Masses 1, 5, 5, 5 and 10 with charges 1, 1, 1, 1 and 2 in a 3D trap, at coupling 0.2

In the 3D continuum (ħ = 1), with no exchange symmetry imposed,
H = p₁²/2 + p₂²/10 + p₃²/10 + p₄²/10 + p₅²/20 + r₁²/2 + r₂²/2 + r₃²/2 + r₄²/2 + r₅² + 0.2/r₁₂ + 0.2/r₁₃ + 0.2/r₁₄ + 0.4/r₁₅ + 0.2/r₂₃ + 0.2/r₂₄ + 0.4/r₂₅ + 0.2/r₃₄ + 0.4/r₃₅ + 0.4/r₄₅.
Bound the lowest energy E.

Final and intermediate bounds are rounded outwards (lower ones down, upper ones up), with their coefficients rounded in the safe direction. Gaps come from the printed bounds.

1. No repulsion. Dropping the positive repulsion leaves independent oscillators, so E ≥ (3/2)(1 + √5/5 + √5/5 + √5/5 + √5/5) ≥ 4.183.

2. Tangents. By convexity in r², g/r ≥ 3g/(2d) − gr²/(2d³):
d = 1.6: 0.2/r₁₂ ≥ 0.1875 − 0.049r₁₂²/2
d = 1.6: 0.2/r₁₃ ≥ 0.1875 − 0.049r₁₃²/2
d = 1.6: 0.2/r₁₄ ≥ 0.1875 − 0.049r₁₄²/2
d = 1.5: 0.4/r₁₅ ≥ 0.4 − 0.119r₁₅²/2
d = 1.4: 0.2/r₂₃ ≥ 0.2142 − 0.073r₂₃²/2
d = 1.4: 0.2/r₂₄ ≥ 0.2142 − 0.073r₂₄²/2
d = 1.2: 0.4/r₂₅ ≥ 0.5 − 0.232r₂₅²/2
d = 1.4: 0.2/r₃₄ ≥ 0.2142 − 0.073r₃₄²/2
d = 1.2: 0.4/r₃₅ ≥ 0.5 − 0.232r₃₅²/2
d = 1.2: 0.4/r₄₅ ≥ 0.5 − 0.232r₄₅²/2
The potential is then at least 3.1051 + Σ Kᵢⱼrᵢ·rⱼ/2, with K = [0.734, 0.049, 0.049, 0.049, 0.119; 0.049, 0.573, 0.073, 0.073, 0.232; 0.049, 0.073, 0.573, 0.073, 0.232; 0.049, 0.073, 0.073, 0.573, 0.232; 0.119, 0.232, 0.232, 0.232, 1.185].

3. A sum of squares. For symmetric B and the mass matrix M, Σ ‖(∇ⱼ + (Br)ⱼ)ψ‖²/(2mⱼ) ≥ 0 says that the kinetic energy plus r·BM⁻¹Br/2 is at least (3/2)Σ Bᵢᵢ/mᵢ. B = [0.84, 0.04, 0.04, 0.04, 0.09; 0.04, 1.64, 0.09, 0.09, 0.33; 0.04, 0.09, 1.64, 0.09, 0.33; 0.04, 0.09, 0.09, 1.64, 0.33; 0.09, 0.33, 0.33, 0.33, 3.3] leaves
K − BM⁻¹B = [0.02663, −0.00213, −0.00213, −0.00213, 0.00578; −0.00213, 0.01935, −0.00015, −0.00015, −0.00062; −0.00213, −0.00015, 0.01935, −0.00015, −0.00062; −0.00213, −0.00015, −0.00015, 0.01935, −0.00062; 0.00578, −0.00062, −0.00062, −0.00062, 0.02256],
which is diagonally dominant, hence nonnegative. Dropping it, E ≥ 3.1051 + (3/2)(0.84 + 1.64/5 + 1.64/5 + 1.64/5 + 3.3/10) ≥ 6.336.

4. A Gaussian trial state. In exp(−r·Cr/20), ⟨pᵢ²⟩ = 0.15Cᵢᵢ, and each Cartesian component has the covariance 5C⁻¹. A component of rᵢⱼ has the variance σ² = 5(C⁻¹ᵢᵢ + C⁻¹ⱼⱼ − 2C⁻¹ᵢⱼ), and ⟨1/rᵢⱼ⟩ = √(2/π)/σ. Take C = [8, 0, 0, 0, 1; 0, 16, 1, 1, 4; 0, 1, 16, 1, 4; 0, 1, 1, 16, 4; 1, 4, 4, 4, 32], whose leading minors are 8, 128, 2040, 32400, 946350, with C⁻¹ = [118800, 900, 900, 900, −4050; 900, 61185, −1905, −1905, −7200; 900, −1905, 61185, −1905, −7200; 900, −1905, −1905, 61185, −7200; −4050, −7200, −7200, −7200, 32400]/946350.
Kinetic energy: 0.075(8 + 16/5 + 16/5 + 16/5 + 32/10) = 1.56
Trap: (15/2)(118800 + 61185 + 61185 + 61185 + 2·32400)/946350 ≤ 2.9098
Repulsion: √(378540/π)·(0.2/√178185 + 0.2/√178185 + 0.2/√178185 + 0.4/√159300 + 0.2/√126180 + 0.2/√126180 + 0.4/√107985 + 0.2/√126180 + 0.4/√107985 + 0.4/√107985) ≤ 2.6952
So E ≤ 1.56 + 2.9098 + 2.6952 = 7.165.

Result: 6.336 ≤ E ≤ 7.165. The gap is 27.8% of the trial energy's rise above step 1, 2.982.

Second case. With no exchange symmetry imposed,
H = p₁²/2 + p₂²/10 + p₃²/10 + p₄²/10 + p₅²/20 + r₁²/2 + r₂²/2 + r₃²/2 + r₄²/2 + r₅² + 0.5/r₁₂ + 0.5/r₁₃ + 0.5/r₁₄ + 1/r₁₅ + 0.5/r₂₃ + 0.5/r₂₄ + 1/r₂₅ + 0.5/r₃₄ + 1/r₃₅ + 1/r₄₅.

1. No repulsion. As in the last case.

2. Tangents. By convexity in r², g/r ≥ 3g/(2d) − gr²/(2d³):
d = 2: 0.5/r₁₂ ≥ 0.375 − 0.063r₁₂²/2
d = 2: 0.5/r₁₃ ≥ 0.375 − 0.063r₁₃²/2
d = 1.8: 0.5/r₁₄ ≥ 0.4166 − 0.086r₁₄²/2
d = 1.7: 1/r₁₅ ≥ 0.8823 − 0.204r₁₅²/2
d = 1.6: 0.5/r₂₃ ≥ 0.4687 − 0.123r₂₃²/2
d = 1.6: 0.5/r₂₄ ≥ 0.4687 − 0.123r₂₄²/2
d = 1.5: 1/r₂₅ ≥ 1 − 0.297r₂₅²/2
d = 1.6: 0.5/r₃₄ ≥ 0.4687 − 0.123r₃₄²/2
d = 1.5: 1/r₃₅ ≥ 1 − 0.297r₃₅²/2
d = 1.5: 1/r₄₅ ≥ 1 − 0.297r₄₅²/2
The potential is then at least 6.455 + Σ Kᵢⱼrᵢ·rⱼ/2, with K = [0.584, 0.063, 0.063, 0.086, 0.204; 0.063, 0.394, 0.123, 0.123, 0.297; 0.063, 0.123, 0.394, 0.123, 0.297; 0.086, 0.123, 0.123, 0.371, 0.297; 0.204, 0.297, 0.297, 0.297, 0.905].

3. A sum of squares. B = [0.75, 0.05, 0.05, 0.07, 0.18; 0.05, 1.31, 0.17, 0.18, 0.48; 0.05, 0.17, 1.31, 0.18, 0.48; 0.07, 0.18, 0.18, 1.26, 0.48; 0.18, 0.48, 0.48, 0.48, 2.69] leaves
K − BM⁻¹B = [0.01628, −0.00046, −0.00046, 0.00362, 0.00426; −0.00046, 0.01298, 0.0019, −0.00218, −0.00048; −0.00046, 0.0019, 0.01298, −0.00218, −0.00048; 0.00362, −0.00218, −0.00218, 0.01258, −0.00024; 0.00426, −0.00048, −0.00048, −0.00024, 0.01075],
which is diagonally dominant, hence nonnegative. Dropping it, E ≥ 6.455 + (3/2)(0.75 + 1.31/5 + 1.31/5 + 1.26/5 + 2.69/10) ≥ 9.147.

4. A Gaussian trial state. Take C = [7, 1, 1, 1, 2; 1, 12, 2, 2, 5; 1, 2, 12, 2, 5; 1, 2, 2, 12, 5; 2, 5, 5, 5, 25], whose leading minors are 7, 83, 960, 10900, 219600, with C⁻¹ = [32500, −1500, −1500, −1500, −1700; −1500, 20340, −1620, −1620, −3300; −1500, −1620, 20340, −1620, −3300; −1500, −1620, −1620, 20340, −3300; −1700, −3300, −3300, −3300, 10900]/219600.
Kinetic energy: 0.075(7 + 12/5 + 12/5 + 12/5 + 25/10) = 1.2525
Trap: (15/2)(32500 + 20340 + 20340 + 20340 + 2·10900)/219600 ≤ 3.9386
Repulsion: √(87840/π)·(0.5/√55840 + 0.5/√55840 + 0.5/√55840 + 1/√46800 + 0.5/√43920 + 0.5/√43920 + 1/√37840 + 0.5/√43920 + 1/√37840 + 1/√37840) ≤ 5.6100
So E ≤ 1.2525 + 3.9386 + 5.6100 ≤ 10.802.

Result: 9.147 ≤ E ≤ 10.802. The gap is 25.0% of the trial energy's rise above step 1, 6.619.

Third case. With no exchange symmetry imposed,
H = p₁²/2 + p₂²/10 + p₃²/10 + p₄²/10 + p₅²/20 + r₁²/2 + r₂²/2 + r₃²/2 + r₄²/2 + r₅² + 1/r₁₂ + 1/r₁₃ + 1/r₁₄ + 2/r₁₅ + 1/r₂₃ + 1/r₂₄ + 2/r₂₅ + 1/r₃₄ + 2/r₃₅ + 2/r₄₅.

1. No repulsion. Dropping the positive repulsion leaves independent oscillators, so E ≥ (3/2)(1 + √5/5 + √5/5 + √5/5 + √5/5) ≥ 4.18.

2. Tangents. By convexity in r², g/r ≥ 3g/(2d) − gr²/(2d³):
d = 2: 1/r₁₂ ≥ 0.75 − 0.125r₁₂²/2
d = 2: 1/r₁₃ ≥ 0.75 − 0.125r₁₃²/2
d = 2: 1/r₁₄ ≥ 0.75 − 0.125r₁₄²/2
d = 2: 2/r₁₅ ≥ 1.5 − 0.25r₁₅²/2
d = 2: 1/r₂₃ ≥ 0.75 − 0.125r₂₃²/2
d = 2: 1/r₂₄ ≥ 0.75 − 0.125r₂₄²/2
d = 1.83: 2/r₂₅ ≥ 1.639 − 0.327r₂₅²/2
d = 2: 1/r₃₄ ≥ 0.75 − 0.125r₃₄²/2
d = 1.83: 2/r₃₅ ≥ 1.639 − 0.327r₃₅²/2
d = 2: 2/r₄₅ ≥ 1.5 − 0.25r₄₅²/2
The potential is then at least 10.778 + Σ Kᵢⱼrᵢ·rⱼ/2, with K = [0.375, 0.125, 0.125, 0.125, 0.25; 0.125, 0.298, 0.125, 0.125, 0.327; 0.125, 0.125, 0.298, 0.125, 0.327; 0.125, 0.125, 0.125, 0.375, 0.25; 0.25, 0.327, 0.327, 0.25, 0.846].

3. A sum of squares. B = [0.59, 0.13, 0.13, 0.13, 0.25; 0.13, 1.07, 0.16, 0.18, 0.57; 0.13, 0.16, 1.07, 0.18, 0.57; 0.13, 0.18, 0.18, 1.27, 0.35; 0.25, 0.57, 0.57, 0.35, 2.49] leaves
K − BM⁻¹B = [0.01051, −0.00261, −0.00261, −0.00283, 0.00151; −0.00261, 0.00803, 0.00065, −0.00185, −0.00025; −0.00261, 0.00065, 0.00803, −0.00185, −0.00025; −0.00283, −0.00185, −0.00185, 0.01031, 0.00041; 0.00151, −0.00025, −0.00025, 0.00041, 0.00903],
which is diagonally dominant, hence nonnegative. Dropping it, E ≥ 10.778 + (3/2)(0.59 + 1.07/5 + 1.07/5 + 1.27/5 + 2.49/10) ≥ 13.05.

4. A Gaussian trial state. Take C = [7, 1, 1, 0, 2; 1, 11, 1, 2, 6; 1, 1, 10, 3, 6; 0, 2, 3, 11, 7; 2, 6, 6, 7, 22], whose leading minors are 7, 76, 744, 7296, 99224, with C⁻¹ = [14787, −799, −1022, 1208, −1232; −799, 10699, 894, −280, −3000; −1022, 894, 12196, −1600, −2968; 1208, −280, −1600, 11600, −3288; −1232, −3000, −2968, −3288, 7296]/99224.
Kinetic energy: 0.075(7 + 11/5 + 10/5 + 11/5 + 22/10) = 1.17
Trap: (15/2)(14787 + 10699 + 12196 + 11600 + 2·7296)/99224 ≤ 4.829
Repulsion: √(39689.6/π)·(1/√27084 + 1/√29027 + 1/√23971 + 2/√24547 + 1/√21107 + 1/√22859 + 2/√23995 + 1/√26996 + 2/√25428 + 2/√25472) ≤ 9.975
So E ≤ 1.17 + 4.829 + 9.975 ≤ 15.98.

Result: 13.05 ≤ E ≤ 15.98. The gap is 24.8% of the trial energy's rise above step 1, 11.8.